A hexomino in the magnetic field B = 3

■ ■ ·
■ · ·
■ ■ ■

These unit squares have the origin at the picture's lower left corner. Bound the lowest eigenvalue λ₁ of the continuum (−i∇ − A)², with curl A = B and hard walls.

Bounds, including that on |A|, are rounded outwards (lower ones down, upper ones up). Percentages come from the printed bounds.

The flux is 3×6/2π = 2.86 quanta. Take A = B(−0.5y + 0.7, 0.5x − 0.7).

hull corner | A/B | squared
(0, 0) | (0.7, −0.7) | 0.98
(3, 0) | (0.7, 0.8) | 1.13
(3, 1) | (0.2, 0.8) | 0.68
(2, 3) | (−0.8, 0.3) | 0.73
(0, 3) | (−0.8, −0.7) | 1.13

So |A| ≤ 1.07B, and by the triangle inequality no √λₙ moves faster than 1.07 per unit of B. If the bound so carried for level n exceeds Ritz value n − 1, Lehmann–Goerisch restores tight lower bounds below n. Each step thus spends at least one level. At B = 0, where Lehmann–Goerisch starts the chain from Liu's bound on a higher level, 8.9665 ≤ λ₁ ≤ 8.9674. Each row carries one bound to the next field, checks it against the Ritz value below it, and encloses λ₁ there.

at the old B | new B | carried bound | Ritz | λ₁
λ₂₂ ≥ 62.45 | 0.06 | (√62.45 − 0.0642)² ≥ 61.43 | λ₂₁ ≤ 60.22 | 8.966 to 8.968
λ₂₁ ≥ 59.68 | 0.26 | (√59.68 − 0.214)² ≥ 56.41 | λ₂₀ ≤ 55.39 | 8.968 to 8.970
λ₂₀ ≥ 54.96 | 0.32 | (√54.96 − 0.0642)² ≥ 54.01 | λ₁₉ ≤ 53.25 | 8.969 to 8.972
λ₁₉ ≥ 52.78 | 0.52 | (√52.78 − 0.214)² ≥ 49.71 | λ₁₈ ≤ 49.36 | 8.975 to 8.977
λ₁₇ ≥ 48.93 | 0.62 | (√48.93 − 0.107)² ≥ 47.44 | λ₁₆ ≤ 46.99 | 8.979 to 8.982
λ₁₅ ≥ 46.19 | 0.82 | (√46.19 − 0.214)² ≥ 43.32 | λ₁₄ ≤ 43.04 | 8.990 to 8.992
λ₁₄ ≥ 42.73 | 0.88 | (√42.73 − 0.0642)² ≥ 41.89 | λ₁₃ ≤ 41.70 | 8.993 to 8.995
λ₁₂ ≥ 40.78 | 1.24 | (√40.78 − 0.3852)² ≥ 36.00 | λ₁₁ ≤ 35.81 | 9.020 to 9.023
λ₁₁ ≥ 35.46 | 1.26 | (√35.46 − 0.0214)² ≥ 35.20 | λ₁₀ ≤ 34.67 | 9.022 to 9.024
λ₁₀ ≥ 34.48 | 1.52 | (√34.48 − 0.2782)² ≥ 31.29 | λ₉ ≤ 31.03 | 9.048 to 9.050
λ₉ ≥ 30.83 | 1.78 | (√30.83 − 0.2782)² ≥ 27.81 | λ₈ ≤ 27.61 | 9.078 to 9.080
λ₈ ≥ 27.48 | 2.02 | (√27.48 − 0.2568)² ≥ 24.85 | λ₇ ≤ 24.58 | 9.110 to 9.113
λ₇ ≥ 24.53 | 2.48 | (√24.53 − 0.4922)² ≥ 19.89 | λ₆ ≤ 19.72 | 9.183 to 9.186
λ₆ ≥ 19.69 | 2.7 | (√19.69 − 0.2354)² ≥ 17.65 | λ₅ ≤ 17.52 | 9.223 to 9.226
λ₅ ≥ 17.48 | 2.98 | (√17.48 − 0.2996)² ≥ 15.06 | λ₄ ≤ 14.89 | 9.279 to 9.282
λ₄ ≥ 14.86 | 3 | (√14.86 − 0.0214)² ≥ 14.69 | λ₃ ≤ 12.48 | 9.2832 to 9.2857

After 16 steps with 1111 quintic functions (4.8 s), 9.2832 ≤ λ₁ ≤ 9.2857, a width of 0.78% of the magnetic shift, which is about 9.2857 − 8.9665 = 0.3192. Also 10.24 ≤ λ₂ ≤ 10.25 and 12.47 ≤ λ₃ ≤ 12.48. The Landau bound λ₁ ≥ B reaches 32% of λ₁, and the diamagnetic bound, which is the field-free 8.9665, reaches 97%. Uncertified, the field-free state has the position covariance C ≈ [0.143, −0.055; −0.055, 0.593], so its shift B² det C/tr C ≈ 1.00 in the best linear gauge is 3.13 times the true one.